Casimir bounds for Ni₆Mn₄ as a polyhedron of 7 triangles and 3 pentagons

Sites 1, 2, 5, 7, 8, 9 are Ni²⁺ (s = 1); sites 3, 4, 6, 10 are Mn²⁺ (s = 5/2). H = Σ J Sᵢ·Sⱼ over 18 bonds (model values, cm⁻¹):
J = 20 on 1–2, 1–9, 2–5, 5–7, 7–8, 8–9
J = 12 on 1–10, 2–3, 3–5, 3–7, 3–8, 4–5, 4–7, 5–6, 6–7, 9–10
J = 1 on 3–4, 6–10
Bound E₀, the lowest of its 944,784 energies, by splitting H into solvable pieces.

Bounds, including those in the coupled state's steps, are rounded outwards (lower ones down, upper ones up). Gaps, the slack and its shares come from the printed numbers.

If H is a sum of pieces, E₀ is at least the sum of their lowest eigenvalues. S(A) sums the spins on the sites A, so S(A)² = Σ s(s+1) + 2Σ Sᵢ·Sⱼ. Two such spins of sizes a and b, coupled to c (written a ⊗ b → c), have S(A)·S(B) = [c(c+1) − a(a+1) − b(b+1)]/2. Images are under (1 9)(2 8)(5 7).

Minimizing each bond, E₀ ≥ −6×20×1×(1 + 1) − 10×12×1×(5/2 + 1) − 2×(5/2)×(5/2 + 1) = −677.5. That would need S₃·S(2,4,5,7,8) = −4×3.5 − 8.75 = −22.75, below its minimum −18.75.

A star is a site with some of its neighbours. A linear program shares the couplings among stars:
  S₃·S(2,4,5,7,8) ≥ −(5/2)×(13/2 + 1) = −18.75
  9 S₅·S(2,3,4,6,7) ≥ −9×1×(19/2 + 1) = −94.5; likewise S₇·S(3,4,5,6,8)
  S₅·S(2,4,6,7) ≥ −1×(7 + 1) = −8; likewise S₇·S(4,5,6,8)
  10 S₁·S(2,9,10) ≥ −10×1×(9/2 + 1) = −55; likewise S₉·S(1,8,10)
  10 S₂·S(1,3,5) ≥ −10×1×(9/2 + 1) = −55; likewise S₈·S(3,7,9)
  2 S₅·S(3,4,6) ≥ −2×1×(15/2 + 1) = −17; likewise S₇·S(3,4,6)
  S₁₀·S(1,6,9) ≥ −(5/2)×(9/2 + 1) = −13.75
  S₃·S(2,8) ≥ −2×(5/2 + 1) = −7
  S₁₀·S(1,9) ≥ −2×(5/2 + 1) = −7
Pairs in several pieces get their full J: 2×10 = 20 on 1–2, 1–9; 10 + 2×1 = 12 on 1–10, 2–3; 10 + 9 + 1 = 20 on 2–5; 9 + 2 + 1 = 12 on 3–5, 4–5, 5–6; 2×9 + 2×1 = 20 on 5–7 (and pairs equivalent by symmetry). So E₀ ≥ −18.75 − 2×94.5 − 2×8 − 2×55 − 2×55 − 2×17 − 13.75 − 7 − 7 = −505.5. No weights do better: ⟨Sᵢ·Sⱼ⟩ = −1 on 1–2, 1–9, 2–5, 5–7, 7–8, 8–9; −3.5 on 1–10, 2–3, 3–8, 4–5, 4–7, 9–10; −6.75 on 3–4, 6–10; −2.5 on 3–5, 3–7, 5–6, 6–7 obeys all such inequalities at this energy. But it makes S(3,4,5,7)² = 21.5 + 2×(−6.75 − 2×2.5 − 2×3.5 − 1) = −18, below its minimum 0.

Adding triangles and tetrahedra:
  1.5 S₅·S(2,3,4,6) ≥ −1.5×1×(17/2 + 1) = −14.25; likewise S₇·S(3,4,6,8)
  9.5 S₁·S(2,9,10) ≥ −9.5×1×(9/2 + 1) = −52.25; likewise S₉·S(1,8,10)
  2.5 S₂·S(1,3,5) ≥ −2.5×1×(9/2 + 1) = −13.75; likewise S₈·S(3,7,9)
  0.5 S(3,4,5,7)² ≥ 0
  S₆·S(5,7,10) ≥ −(5/2)×(9/2 + 1) = −13.75
  1.5 S₁·S(2,10) ≥ −1.5×1×(7/2 + 1) = −6.75; likewise S₉·S(8,10)
  0.5 S(1,9,10)² ≥ 0.5×(1/2)×(3/2) = 0.375
  6.5 S₂·S(1,5) ≥ −6.5×1×(2 + 1) = −19.5; likewise S₈·S(7,9)
  4.75 S(2,3,5)² ≥ 4.75×(1/2)×(3/2) = 3.5625; likewise S(3,7,8)²
  4.75 S(4,5,7)² ≥ 4.75×(1/2)×(3/2) = 3.5625
  4.75 S(5,6,7)² ≥ 4.75×(1/2)×(3/2) = 3.5625
Pairs in several pieces get their full J: 9.5 + 6.5 + 2.5 + 1.5 = 20 on 1–2, 2–5; 2×9.5 + 1 = 20 on 1–9, 5–7; 9.5 + 1.5 + 1 = 12 on 1–10, 3–5, 4–5, 5–6; 9.5 + 2.5 = 12 on 2–3 (and pairs equivalent by symmetry). Subtract the squares' s(s+1) terms, 40×2 + 20.5×8.75 = 259.375. So E₀ ≥ −2×14.25 − 2×52.25 − 2×13.75 − 13.75 − 2×6.75 + 0.375 − 2×19.5 + 2×3.5625 + 3.5625 + 3.5625 − 259.375 = −471.5. Bicliques such as S(3,5)·S(2,4,7) gain nothing.

Any state's mean energy bounds E₀ from above. A collinear state with 2, 5, 7, 8, 10 down frustrates 1–9, 2–5, 3–4, 5–7, 7–8 and gives −10×30 − 2×20 − 6.25 + 6.25 + 4×20 = −260. In a coupled state Sᵢ acts as gᵢS(A) (projection theorem), with g = 1 at first. Joining A to B adds the energy K times the product S(A)·S(B), where K = Σ J gᵢgⱼ over the bonds between them:
  Align S(1,3) to 7/2: g = 2/7 for s = 1 and 5/7 for s = 5/2.
  Align S(4,6) to 5: g = 1/2.
  Align S(8,10) to 7/2: g = 2/7 for s = 1 and 5/7 for s = 5/2.
  S(8,10) with S₉, 7/2 ⊗ 1 → 5/2: product (8.75 − 15.75 − 2)/2 = −4.5, K = 20×(2/7) + 12×(5/7) = 100/7, energy −450/7; g scales by (15.75 − 4.5)/8.75 = 9/7 and −2/7.
  S(4,6) with S₅, 5 ⊗ 1 → 4: product (20 − 30 − 2)/2 = −6, K = 2×12×(1/2) = 12, energy −72; g scales by (30 − 6)/20 = 6/5 and −1/5.
  S(1,3) with S₂, 7/2 ⊗ 1 → 5/2: product (8.75 − 15.75 − 2)/2 = −4.5, K = 20×(2/7) + 12×(5/7) = 100/7, energy −450/7; g scales by (15.75 − 4.5)/8.75 = 9/7 and −2/7.
  S(1,2,3) with S(4,5,6), 5/2 ⊗ 4 → 13/2: product (48.75 − 8.75 − 20)/2 = 10, K = 20×(−2/7)×(−1/5) + 1×(3/5)×(45/49) + 12×(−1/5)×(45/49) = −25/49, energy −250/49; g scales by (8.75 + 10)/48.75 = 5/13 and 8/13.
  S(1…6) with S₇, 13/2 ⊗ 1 → 11/2: product (35.75 − 48.75 − 2)/2 = −7.5, K = 12×(225/637) + 2×12×(24/65) + 20×(−8/65) > 10.6386, energy < −79.789; g scales by (48.75 − 7.5)/35.75 = 15/13 and −2/13.
  S(1…7) with S(8,9,10), 11/2 ⊗ 5/2 → 3: product (12 − 35.75 − 8.75)/2 = −16.25, K = 20×(−2/7)×(1350/8281) + 12×(1350/8281)×(45/49) + 12×(18/49)×(3375/8281) + 1×(72/169)×(45/49) + 20×(−2/13)×(18/49) > 1.92257, energy < −31.241.
So E₀ ≤ −2×450/7 − 72 − 250/49 − 79.789 − 31.241 < −316.70, with S = 3.

method | certified E₀ | relative gap to −334.06
18 bonds | ≥ −677.50 | 103%
+ 106 stars | ≥ −505.50 | 51%
+ 9 triangles and tetrahedra | ≥ −471.50 | 41%
+ 12 bicliques | ≥ −471.50 | 41%
+ mixtures of S(A)², S(B)², S(A)·S(B) (1 s) | ≥ −351.60 | 5.3%
SDP, ⟨O†O⟩ ≥ 0 for O linear in the spins (27 moments, <0.1 s) | ≥ −444.77 | 33%
SDP, O quadratic (576 moments, 0.4 s) | ≥ −338.23 | 1.2%
collinear | ≤ −260.00 | 22%
coupled | ≤ −316.70 | 5.2%
matrix-product state (80 multiplets kept, S = 3, 1 s) | ≤ −334.06 | 0

Uncertified ⟨Sᵢ·Sⱼ⟩, averaged over images, in the matrix-product state (coupled state in brackets): −1.48 (−1.29) on 1–2, 0.53 (0.76) on 1–9, −2.69 (−2.82) on 1–10, −2.72 (−2.82) on 2–3, 0.49 (0.74) on 2–5, 5.04 (5.51) on 3–4, −2.29 (−2.24) on 3–5, −2.89 (−2.88) on 4–5, −2.87 (−2.88) on 5–6, 0.96 (0.92) on 5–7, −6.00 (−6.36) on 6–10. The last split's slack, −334.06 + 471.5 = 137.44, divides among its pieces by how far their means in that state (from unrounded correlations) exceed their minima:
piece | mean | minimum | share with images
9.5 S₁·S(2,9,10) | −34.6 | −52.25 | 26%
4.75 S(2,3,5)² | 17.6 | 3.5625 | 20%
6.5 S₂·S(1,5) | −6.5 | −19.5 | 19%
4.75 S(4,5,7)² | 15 | 3.5625 | 8%
4.75 S(5,6,7)² | 15 | 3.5625 | 8%
2.5 S₂·S(1,3,5) | −9.3 | −13.75 | 6%
0.5 S(3,4,5,7)² | 6.4 | 0 | 5%
1.5 S₅·S(2,3,4,6) | −11.3 | −14.25 | 4%
S₆·S(5,7,10) | −11.7 | −13.75 | 1%
0.5 S(1,9,10)² | 1.5 | 0.375 | 1%
1.5 S₁·S(2,10) | −6.27 | −6.75 | 1%
Rounding makes the shares total 99%.